An electron in a nanocrystal of tetrahedral symmetry with 28 facets

In nm, the crystal is cut out by x + y ≤ 7, x + y − z ≤ 9 and 2x + y + z ≤ 10, with their images under permutations of x, y and z and changes of two signs. Bound the lowest eigenvalue λ of the continuum −∇² with hard walls, and the confinement energy 38.1λ/m meV for an effective mass of m = 0.1 electron masses.

Bounds are rounded outwards (lower ones down, upper ones up). Gaps, percentages and energies in meV come from the printed bounds.

facet | copies | corners | area | distance from (0, 0, 0) | copies×area/distance
x + y = 7 | 12 | (5, 2, −2), (2, 5, −2), (7/2, 7/2, −1/2) | 9√2/4 | 7√2/2 | 54/7
x + y − z = 9 | 4 | (2, 2, −5), (2, 5, −2), (5, 2, −2) | 9√3/2 | 3√3 | 6
2x + y + z = 10 | 12 | (5, 2, −2), (7/2, 7/2, −1/2), (5/2, 5/2, 5/2), (7/2, −1/2, 7/2), (5, −2, 2) | 8√6 | 5√6/3 | 288/5

The volume is 63 + 54 + 320 = 437, and a ball of that volume has a lower level (Faber–Krahn), so λ ≥ 0.4453. A trial state that is constant on scaled copies of the surface gives λ ≤ π²Σ(area/distance)/(3×volume) ≈ π²×71.314/(3×437.00), at most 0.5369.

The section at height z or −z has the area S = 200/3 − 4z²/3 for 0 ≤ z ≤ 1/2, 199/3 + 4z/3 − 8z²/3 for 1/2 ≤ z ≤ 2, 271/3 − 50z/3 + z²/3 for 2 ≤ z ≤ 5/2, 57 + 10z − 5z² for 5/2 ≤ z ≤ 7/2 and 155 − 46z + 3z² for 7/2 ≤ z ≤ 5. By Faber–Krahn in the plane it costs at least V = (2.4048255…)²π/S, so the lowest level of −f″ + Vf is a lower bound. With each slab's least V, integrate −f″ + Vf = 0.412f downwards from f(5) = 0:

down to z | largest S | V ≥ | −f′/f
4.75 | 4.188 | 4.33 | 4.32
4.5 | 8.750 | 2.07 | 2.31
4.25 | 13.69 | 1.32 | 1.62
4 | 19.00 | 0.956 | 1.25
3.75 | 24.69 | 0.735 | 1.02
3.5 | 30.75 | 0.590 | 0.846
3.25 | 36.69 | 0.495 | 0.716
3 | 42.00 | 0.432 | 0.611
2.75 | 46.69 | 0.389 | 0.525
2.5 | 50.75 | 0.357 | 0.452
2.25 | 54.52 | 0.333 | 0.388
2 | 58.33 | 0.311 | 0.331
1.75 | 60.50 | 0.300 | 0.280
1.5 | 62.33 | 0.291 | 0.233
1.25 | 63.83 | 0.284 | 0.190
1 | 65.00 | 0.279 | 0.149
0.75 | 65.83 | 0.275 | 0.111
0.5 | 66.33 | 0.273 | 0.074
0.25 | 66.58 | 0.272 | 0.038
0 | 66.67 | 0.272 | 0.0030

With no node and f still growing at the middle, λ ≥ 0.412. Among states even under x ↔ y and x ↔ −y, Liu's Crouzeix–Raviart bound (10634 faces) puts the first two levels above 0.442 and 0.82. Given the second, Lehmann–Goerisch turns each Ritz upper bound into a lower one, here with polynomials on 52 tetrahedra:

degree | functions | lower | upper | gap/upper | time
2 | 62 | 0.456 | 0.496 | 8.1% | 10 ms
3 | 217 | 0.4777 | 0.4795 | 0.38% | 30 ms
4 | 524 | 0.47854 | 0.47894 | 0.084% | 60 ms
6 | 1802 | 0.478757 | 0.478829 | 0.015% | 0.4 s

With 0.478757 ≤ λ ≤ 0.478829, the energy is 182.406 to 182.434 meV, of which Faber–Krahn proves 93% and the slices 86%. The lowest level that is odd under x ↔ y lies in [0.9510, 0.9529], by the same method, so it is 179.89 to 180.65 meV higher.